How much do the electrons of the lawrencium atom repel?

The lawrencium atom has 103 electrons and a fixed nucleus, with H = Σᵢ(−½∇ᵢ² − 103/rᵢ) + W (continuum, nonrelativistic, atomic units), where W sums 1/rᵢⱼ over 5253 pairs. Bound ⟨W⟩ and ⟨Σ1/rᵢ⟩ in an exact ground state, of energy E.

Bounds are rounded outwards (lower ones down, upper ones up). The gap and percentages come from the printed numbers.

The Hartree–Fock determinant [Rn] 5f¹⁴ 6d² 7s ⁴F gives E ≤ −33557. So for any number t, a lower bound L on H + tW gives, in the ground state, t⟨W⟩ ≥ L − E ≥ L + 33557. Smearing the 103 electrons to Gaussians of width s lowers their repulsion, and their difference from a screening charge (charges q shaped like exp(−r²/a²)) has a positive Coulomb energy. Dropping that square gives Onsager's inequality W ≥ Σᵢu(rᵢ) − D, with u(r) = maxₛ[Σq erf(r/√(a² + s²))/r − 1/(√(2π)s)] and D = ΣΣqq′/√(π(a² + a′²)). That leaves independent electrons, whose lowest levels we add up. At t = 0, (q, a) = (3.9, 0.021), (15.5, 0.077), (39.1, 0.23), (41.9, 0.77) gives D ≤ 13000.93 (the unrounded sum of self-energies near 289, 1245, 2652, 910 and cross terms near 855, 745, 239, 2819, 947, 2300). At a few radii, with one term for each Gaussian and the smeared electron's self-energy last, adding the terms as rounded:

r | best s | u(r) | screened charge 103 − ru
0.01 | 0.011 | 175 + 224 + 191 + 61 − 36 = 615 | 96.9
0.03 | 0.016 | 116 + 212 + 190 + 61 − 25 = 554 | 86.4
0.1 | 0.034 | 39.0 + 140.6 + 178.7 + 61.0 − 11.7 = 407.6 | 62.2
0.3 | 0.080 | 13.0 + 51.7 + 119.7 + 58.1 − 5.0 = 237.5 | 31.8
1 | 0.27 | 3.90 + 15.50 + 39.10 + 38.42 − 1.48 = 95.44 | 7.6
3 | 1.2 | 1.30 + 5.16 + 13.03 + 13.93 − 0.33 = 33.09 | 3.7
10 | 4.2 | 0.390 + 1.549 + 3.907 + 4.186 − 0.095 = 9.937 | 3.6

Lower bounds on the filled levels of −½∇² − 103/r + u are 1s² −4703.57, 2s² −840.60, 2p⁶ −818.59, 3s² −221.65, 3p⁶ −210.08, 3d¹⁰ −187.90, 4s² −59.98, 4p⁶ −54.31, 4d¹⁰ −43.53, 4f¹⁴ −28.35, 5s² −13.86, 5p⁶ −11.45, 5d¹⁰ −7.07, 6s² −2.28, 5f¹⁴ −1.68, 6p⁶ −1.67, 6d³ −0.86, so E ≥ −21068.48 − 13000.93 ≥ −34070. That gap, 513 or 1.5% of the upper bound's size, gets divided by t, so t can't be small, while a large t distorts the atom.

The ground state's kinetic energy is |E| (virial theorem), so rescaling it gives the sharper 2|E| − t⟨W⟩ ≤ 2√(|E||L|). As |E| − √(|E||L|) grows with |E| here, 33557 may stand for |E|. The table shows both versions.

t | L | ⟨W⟩, plain | ⟨W⟩, rescaled
−1 | −51560 | ≤ 18003 | ≤ 16078
−0.7 | −45316 | ≤ 16799 | ≤ 15540
−0.5 | −41596 | ≤ 16078 | ≤ 15216
−0.3 | −38251 | ≤ 15647 | ≤ 15135
−0.2 | −36746 | ≤ 15945 | ≤ 15584
−0.15 | −36038 | ≤ 16540 | ≤ 16246
−0.07 | −34960 | ≤ 20043 | ≤ 19838
0.07 | −33243 | ≥ 4485 | ≥ 4496
0.15 | −32385 | ≥ 7813 | ≥ 7882
0.2 | −31888 | ≥ 8345 | ≥ 8451
0.3 | −30963 | ≥ 8646 | ≥ 8820
0.5 | −29369 | ≥ 8376 | ≥ 8655
0.7 | −28064 | ≥ 7847 | ≥ 8197

At t = −0.3, with u and D multiplied by 0.7, (q, a) = (2.6, 0.017), (11.1, 0.057), (31.6, 0.16), (57.4, 0.43) gives 0.7D ≤ 11571.84 (the unrounded sum of self-energies near 111, 604, 1743, 2140 and cross terms near 383, 403, 274, 1631, 1160, 3123) and, per electron, the lower bounds 1s² −4836.47, 2s² −942.64, 2p⁶ −926.29, 3s² −294.35, 3p⁶ −285.27, 3d¹⁰ −267.82, 4s² −110.60, 4p⁶ −105.68, 4d¹⁰ −96.21, 4f¹⁴ −82.81, 5s² −49.38, 5p⁶ −46.89, 5d¹⁰ −42.16, 5f¹⁴ −35.65, 5g¹¹ −27.84, so H + tW ≥ −26678.24 − 11571.84 ≥ −38251. Hence ⟨W⟩ ≤ 2(33557 − √(33557 × 38251))/(−0.3) ≤ 15135.

At t = 0.3, with u and D multiplied by 1.3, (q, a) = (4.1, 0.022), (16.3, 0.082), (36.9, 0.27), (22.9, 0.89) gives 1.3D ≤ 12198.44 (the unrounded sum of self-energies near 396, 1680, 2615, 306 and cross terms near 1155, 819, 155, 3127, 613, 1333) and, per electron, the lower bounds 1s² −4612.21, 2s² −777.19, 2p⁶ −750.06, 3s² −184.30, 3p⁶ −170.87, 3d¹⁰ −145.16, 4s² −39.38, 4p⁶ −33.45, 4d¹⁰ −22.36, 4f¹⁴ −7.38, 5s² −5.37, 5p⁶ −3.38, 5d¹⁰ −0.21, 6s² −0.02, 23 at the edge of the continuum −0.01, so H + tW ≥ −18764.35 − 12198.44 ≥ −30963. Hence ⟨W⟩ ≥ 2(33557 − √(33557 × 30963))/0.3 ≥ 8820.

So 8820 ≤ ⟨W⟩ ≤ 15135, around the determinant's 12558. The width is 50% of that value and 12 times the energy gap, and rescaling removed 9.8% of the plain interval. The virial theorem also gives 103⟨Σ1/rᵢ⟩ = ⟨W⟩ + 2|E|, so ⟨Σ1/rᵢ⟩ is between (8820 + 67114)/103 ≥ 737 and (15135 + 68140)/103 ≤ 809. The determinant has 2 × 102.4 + 2 × 24.4 + 6 × 24.5 + 2 × 9.7 + 6 × 9.7 + 10 × 9.7 + 2 × 4.5 + 6 × 4.4 + 10 × 4.3 + 14 × 4.1 + 2 × 2.2 + 6 × 2.1 + 10 × 1.9 + 14 × 1.4 + 2 × 0.9 + 6 × 0.8 + 2 × 0.5 + 1 × 0.3 ≈ 775, subshell by subshell. The ratio of repulsion to nuclear attraction, ⟨W⟩/(⟨W⟩ + 2|E|), lies between 0.114 and 0.185, where Thomas–Fermi theory has 1/7.